Relaxation rate of a birth–death process with cooperatively repressed production

A count n = 0, 1, 2, … rises by one at rate b(n) = 0.1n(n − 1) + 100/(n² + 9) (pairwise autocatalysis + cooperatively repressed production) and falls by one at rate d(n) = 0.25n(n − 1) + 4n²/(n² + 36) (pairwise competition + sigmoidal predation). Bound the generator's gap Δ, with no cut-off on n.

Bounds are rounded outwards (lower ones down, upper ones up), and the constant B in Hardy's inequality is rounded up. Percentages come from the printed bounds.

For any observable f, the differences f(n+1) − f(n) decay under a tridiagonal matrix whose row n is −d(n), a(n) = b(n) + d(n+1), −b(n+1). Constants drop out, so its lowest level is Δ. A positive trial vector with successive ratios v(n) gives Chen's Barta-type bound Δ ≥ inf κ(n), κ = a(n) − d(n)/v(n−1) − b(n+1)v(n).
With v = 1, κ runs 406/333, 2.90, 367/117, 2.89, 2.67, 2.58, …. Its least value is at n = 0, so Δ ≥ 406/333.

From π(n+1)/π(n) = b(n)/d(n+1), the equilibrium π runs 0.000052, 0.0054, 0.0598, 0.2051, 0.2984, 0.2337, 0.1215, 0.0496, 0.0177, 0.0060, …, with median 4. Hardy's inequality gives Δ ≥ 1/(4B), where B is the largest product of a tail's probability and the resistance Σ1/(πb) between it and the median. From the unrounded π, the largest on each side are 0.270 × 0.792 for n ≤ 3 and 0.198 × 1.51 for n ≥ 6. So Δ ≥ 1/(4 × 0.299) ≥ 0.836.

To force κ ≥ x, take p(n) = b(n+1)v(n) from the pivots p(n) = a(n) − x − b(n)d(n)/p(n−1). Long values of b, d and a are shown to five digits, but used unrounded:
n | b | d | a | p at x = 2.73, rounded down | at 2.75, up
0 | 100/9 | 0 | 3736/333 | 8.48 | 8.47
1 | 10 | 4/37 | 10.9 | 8.04 | 8.03
2 | 513/65 | 0.9 | 265/26 | 6.57 | 6.56
3 | 277/45 | 2.3 | 6076/585 | 5.5 | 5.48
4 | 5.2 | 55/13 | 3611/305 | 5.1 | 5.08
5 | 84/17 | 405/61 | 491/34 | 5.27 | 5.24
6 | 47/9 | 9.5 | 18.028 | 5.88 | 5.82
7 | 859/145 | 2177/170 | 22.484 | 6.85 | 6.7
8 | 2544/365 | 16.56 | 27.739 | 8.15 | 7.77
9 | 374/45 | 270/13 | 33.752 | 9.84 | 8.79
10 | 1081/109 | 865/34 | 40.500 | 12.1 | 9.05
11 | 153/13 | 9603/314 | 3118/65 | – | 5.45
12 | 13.854 | 36.2 | 56.151 | – | −38.6
As p(10) ≥ b(11), continue with v = 1. Then κ(11 + j) − 2.73 is at least a ratio of polynomials with no negative coefficient, so Δ ≥ 2.73. The pivot −38.6 shows that a finite block has a level at or below 2.75, so Δ ≤ 2.75.

The same two tests, with x optimized:
pivots kept | tail v | Δ ≥ | Δ ≤ | width over the best upper bound | seconds
3 | 21/20 | 2.62 | 7.72 | 186% | 0.5
5 | 21/20 | 2.63 | 4.40 | 65% | 0.5
8 | 1 | 2.729 | 2.96 | 8.4% | 0.5
11 | 1 | 2.7375 | 2.759 | 0.78% | 0.5
14 | 1 | 2.73910 | 2.7406 | 0.055% | 0.5
16 | 1 | 2.73920 | 2.73944 | 0.0088% | 0.4
19 | 1 | 2.73922 | 2.73925 | 0.0011% | 0.5

So 2.73922 ≤ Δ ≤ 2.73925, a width of 0.0011% of the upper bound. Hardy reaches 31% of that bound, and v = 1 reaches 45%. The test function n has ⟨b⟩/Var n ≈ 5.63/2.05, about 1.00 times that bound (uncertified).